Cutting a C₂₂H₁₂ hydrocarbon with one pentagon, four hexagons and one heptagon into fragments: lower bounds in the Hubbard model

The molecule is C₂₂H₁₂, with the SMILES C1=CC2=CC=CC3=C2C2=C4C(=CC5=C4C3=CC=C5)C=CC2=C1. Its 22 carbons, numbered in that order, have one π orbital each, and the 27 bonds are 1–2–…–18, 19–20–21–22, 1–22, 3–8, 7–15, 9–21, 10–14, 11–19 and 13–18. The Hamiltonian is H = −t Σ hᵢⱼ + U Σ nᵢ↑nᵢ↓, where hᵢⱼ = Σσ (c†ᵢσ cⱼσ + h.c.) hops along a bond. Here t = 1 and U = 4, so energies are in units of t.

We bound E₀, the lowest energy of this finite lattice model with 22 π electrons, using interacting pieces of at most seven atoms.

Bounds are rounded outwards (lower ones down, upper ones up), unless marked “about”. Gaps and percentages come from the printed numbers.

From above, the best determinant found, which breaks spin symmetry with |n↑ − n↓| up to 0.77, gives −11.792 and a matrix-product state of bond dimension 300 gives E₀ ≤ −14.599, with a hopping energy of −25.0. For a lower bound, put xᵢ = nᵢ − 1 and qᵢ = xᵢ²/2. Since Σxᵢ = 0, the on-site terms equal 4Σqᵢ, and any multiple μΣxᵢ can be subtracted. If H is cut into pieces, E₀ is at least the sum of their lowest eigenvalues, each taken over all electron numbers N and spins S (Anderson's bound).

Start with the stars (an atom and its neighbours). Each term is shared equally among those of the 22 pieces that contain it. Here μ = 0. Like pieces share a row.

piece | how many | N, S | energy ≥
−(1/2)(h₁₂ + h₂₃) + (4/3)(q₁ + q₂) + q₃ | 8 | 3, 1/2 | −0.82469
−(1/2)(h₁₂ + h₁,₂₂) + (4/3)(q₁ + q₂ + q₂₂) | 3 | 3, 1/2 | −0.79311
−(1/2)(h₂₃ + h₃₄ + h₃₈) + (4/3)(q₂ + q₄) + q₃ + q₈ | 4 | 4, 1 | −1.11517
−(1/2)(h₃₈ + h₇₈ + h₈₉) + q₃ + q₇ + q₈ + q₉ | 4 | 4, 1 | −1.17009
−(1/2)(h₆₇ + h₇₈ + h₇,₁₅) + (4/3)q₆ + q₇ + q₈ + q₁₅ | 2 | 4, 1 | −1.14293
−(1/2)(h₁₁,₁₂ + h₁₂,₁₃) + q₁₁ + q₁₃ + (4/3)q₁₂ | 1 | 3, 1/2 | −0.85571

So E₀ ≥ −8×0.82469 − 3×0.79311 − 4×1.11517 − 4×1.17009 − 2×1.14293 − 0.85571 = −21.25946. The pieces' ground states disagree: ⟨h₆₇⟩ is 0.99 in {6, 7, 8, 15} but 1.32 in {5, 6, 7} (the trial state has 0.94), and ⟨q₈⟩ is 0.089 in {8, 9, 10, 21} but 0.187 in {3, 7, 8, 9} (the trial state has 0.135). Moving a little of a term to the piece where it contributes the higher energy raises the sum.

The next table tunes the shares, then adds a free-electron piece that spans the whole graph (its minimum is −Σ|one-electron levels|), and then lets overlapping pieces trade terms Sᵢ·Sⱼ, xᵢxⱼ and longer hops that cancel in the sum. Each entry has its own tuned μ.

pieces | how many | atoms in each | equal | tuned | free piece | trades | gap/hopping energy | seconds
bonds | 27 | 2 | −36.41 | −36.31 | −26.29 | −26.29 | 47% | 3.3
stars | 22 | 3–4 | −21.26 | −18.44 | −18.44 | −18.25 | 15% | 4.5
connected triples | 42 | 3 | −23.96 | −21.96 | −21.02 | −20.93 | 25% | 18
pentagons, hexagons and heptagons | 6 | 5–7 | −18.80 | −18.47 | −18.38 | −18.30 | 15% | 39
bonds with all their neighbours | 27 | 4–6 | −20.78 | −17.47 | −17.47 | −16.56 | 7.8% | 110

For the bonds with all their neighbours, the three steps remove 54%, 0% and 15% of the equal shares' gap. The stars end above the pentagons, hexagons and heptagons, although the latter have up to seven atoms. Without the free piece, the tuned bonds do worse than simply dropping U, which gives about −31.04.

Here is a whole certificate on the pentagons, hexagons and heptagons, with the shares from the column “tuned” rounded. Here μ = 0. A piece's slack is its mean in the trial state less its bound.

piece | copies | N, S | energy ≥ | slack
−(h₁₂ + h₁,₂₂ + h₂₃ + h₂₁,₂₂) − 0.6(h₃₈ + h₉,₂₁) − 0.4h₈₉ + 4(q₁ + q₂ + q₂₂) + 2(q₃ + q₂₁) + 1.6q₈ + 0.8q₉ | 1 | 7, 1/2 | −3.586 | 0.652
−(h₃₄ + h₄₅ + h₅₆ + h₆₇) − 0.4(h₃₈ + h₇₈) + 2q₃ + 4(q₄ + q₅ + q₆) + 1.5q₇ + 0.7q₈ | 1 | 6, 0 | −3.355 | 0.399
−0.6(h₇₈ + h₈₉ + h₁₄,₁₅) − h₇,₁₅ − 0.8h₉,₁₀ − 0.5h₁₀,₁₄ + 2.5(q₇ + q₉ + q₁₅) + 1.7q₈ + 2.3q₁₀ + 1.6q₁₄ − 0.1x₁₄ | 1 | 6, 0 | −2.978 | 1.131
−0.2h₉,₁₀ − 0.4(h₉,₂₁ + h₁₀,₁₁) − (h₁₁,₁₉ + h₁₉,₂₀ + h₂₀,₂₁) + 0.7q₉ + 0.6q₁₀ + 2(q₁₁ + q₂₁) + 4(q₁₉ + q₂₀) | 1 | 6, 0 | −2.830 | 0.718
−0.6h₁₀,₁₁ − 0.5h₁₀,₁₄ − (h₁₁,₁₂ + h₁₂,₁₃) − 0.7h₁₃,₁₄ + 1.1q₁₀ + 2q₁₁ + 4q₁₂ + 2.1q₁₃ + 1.7q₁₄ + 0.1x₁₄ | 1 | 6, 0 | −2.556 | 0.674
−0.3h₁₃,₁₄ − (h₁₃,₁₈ + h₁₅,₁₆ + h₁₆,₁₇ + h₁₇,₁₈) − 0.4h₁₄,₁₅ + 1.9q₁₃ + 0.7q₁₄ + 1.5q₁₅ + 4(q₁₆ + q₁₇ + q₁₈) | 1 | 6, 0 | −3.269 | 0.401

So E₀ ≥ −3.586 − 3.355 − 2.978 − 2.830 − 2.556 − 3.269 = −18.574. The slacks add up to 3.975, which is this certificate's gap, and 28% of that lies in the piece on {7, 8, 9, 10, 14, 15}. The best entry in the table of all the cuts gives −16.56 ≤ E₀ ≤ −14.599.